Certified correlations of the spin-(½, 1) XX sawtooth chain with single-ion anisotropy

Each cell n ∈ ℤ has spins aₙ and bₙ of lengths ½ and 1 (ħ = 1), and

H = Σₙ [−(aˣₙbˣₙ + aʸₙbʸₙ) − (bˣₙaˣₙ₊₁ + bʸₙaʸₙ₊₁) + 1.5 (aˣₙaˣₙ₊₁ + aʸₙaʸₙ₊₁) + 0.25 (bᶻₙ)²].

Bound the mean of O = aˣₙbˣₙ + aʸₙbʸₙ, averaged over n, in every ground state, and then other correlations.

Bounds, including those on probabilities, are rounded outwards (lower ones down, upper ones up). Widths and probabilities come from the printed bounds.

The spectrum of O runs from about −0.707 to about 0.707. A matrix-product state of bond dimension χ = 48 has energy at most U = −0.7953 per cell. A ground state of H is a trial state for H + tΣₙO, so if that operator's energy is at least L(t), then t⟨O⟩ ≥ L(t) − U.

For t = 0.25, that operator is the sum of the translates of

K = −0.75 (aˣ₁bˣ₁ + aʸ₁bʸ₁) − (bˣ₁aˣ₂ + bʸ₁aʸ₂) + 1.5 (aˣ₁aˣ₂ + aʸ₁aʸ₂) + 0.25 (bᶻ₁)².

The sectors of K begin at −(2 + 3√2)/8 ≈ −0.7803 for total Sᶻ = 0, −0.613 for ±1 and 0.25 for ±2. So ⟨O⟩ ≥ (−0.781 + 0.7953)/0.25 ≥ 0.057.

For t = −0.5, take

K = −0.9 (aˣ₁bˣ₁ + aʸ₁bʸ₁) − 0.6 (aˣ₂bˣ₂ + aʸ₂bʸ₂) − (bˣ₁aˣ₂ + bʸ₁aʸ₂) + 1.5 (aˣ₁aˣ₂ + aʸ₁aʸ₂) + 0.35 (bᶻ₁)² − 0.1 (bᶻ₂)².

The sectors of K begin at −1.131 for total Sᶻ = 0, −1.126 for ±1, −0.723 for ±2 and 0.25 for ±3. So ⟨O⟩ ≤ (−1.131 + 0.7953)/(−0.5) ≤ 0.672.

Averaged over translations, any state's density matrix on the consecutive sites b₁, a₂, b₂, a₃, b₃, a₄, b₄ (written b₁…b₄) has equal marginals on its first and last five spins. Minimizing the energy over all such matrices, at round values of t picked with hindsight from the optimization below, gives:

t | L(t) | ⟨O⟩
−0.5 | −1.108 | ≤ 0.626
−0.2 | −0.9165 | ≤ 0.606
−0.1 | −0.8573 | ≤ 0.620
0.05 | −0.7767 | ≥ 0.372
0.1 | −0.7531 | ≥ 0.422
0.2 | −0.7135 | ≥ 0.409

With t optimized for each side, and shown rounded, the interval closes as follows. Each row rests on separate certificates, which are not printed. At infinite t, H drops out, which leaves a bound on O alone, such as an end of its spectrum. Widths are fractions of the operator's spectral range.

best cluster tried of each length, by L(0) | L(0) | best t (lower, upper) | ⟨O⟩ | width | time
a₁b₁a₂ | −0.937 | 0.23057, −∞ | 0.084 to 0.708 | 44% | 0.04 s
a₁…b₂ | −0.826 | 0.1624, −0.3973 | 0.163 to 0.658 | 35% | 0.08 s
b₁…b₃ | −0.816 | 0.128, −0.36 | 0.261 to 0.635 | 26% | 0.2 s
a₁…b₃ | −0.8031 | 0.131, −0.218 | 0.422 to 0.613 | 14% | 0.4 s
b₁…b₄ | −0.8022 | 0.125, −0.194 | 0.425 to 0.606 | 13% | 4 s

Without any U, b₁…b₄ allows −0.708 to 0.708; with U = −0.507 (χ = 1), −0.406 to 0.708; with U = −0.765 (χ = 2), 0.264 to 0.679; with U = −0.7914 (χ = 4), 0.397 to 0.623; with U = −0.79436 (χ = 8), 0.418 to 0.611.

The same method bounds other means. The last two columns, from the density matrix that gives L(0) and from the trial state, are uncertified.

operator | spectral range | proved on b₁…b₄ | width | at L(0) | trial state
aˣₙbˣₙ + aʸₙbʸₙ | 1.414 | 0.425 to 0.606 | 13% | 0.525 | 0.516
aˣₙaˣₙ₊₁ + aʸₙaʸₙ₊₁ | 1 | 0.027 to 0.147 | 12% | 0.096 | 0.089
(bᶻₙ)² | 1 | 0.353 to 0.470 | 12% | 0.415 | 0.414
aᶻₙbᶻₙ | 1 | −0.193 to −0.117 | 7.6% | −0.157 | −0.153
aᶻₙaᶻₙ₊₁ | 0.5 | −0.019 to 0.044 | 13% | 0.016 | 0.014
bᶻₙbᶻₙ₊₁ | 2 | −0.084 to −0.013 | 3.6% | −0.046 | −0.042
bˣₙbˣₙ₊₁ + bʸₙbʸₙ₊₁ | 2.828 | 0.530 to 0.858 | 12% | 0.716 | 0.665
aᶻₙbᶻₙ₊₁ | 1 | −0.027 to 0.051 | 7.8% | 0.012 | 0.012
aˣₙbˣₙ₊₁ + aʸₙbʸₙ₊₁ | 1.414 | 0.062 to 0.305 | 17% | 0.191 | 0.158

These averages over n have consequences. The term 1.5 (aˣₙaˣₙ₊₁ + aʸₙaʸₙ₊₁) has a positive mean energy, at least 0.040. The spin bₙ has z component 0 with mean probability 53.0 to 64.7%. The signs of ⟨aᶻₙaᶻₙ₊₁⟩ and ⟨aᶻₙbᶻₙ₊₁⟩ stay open.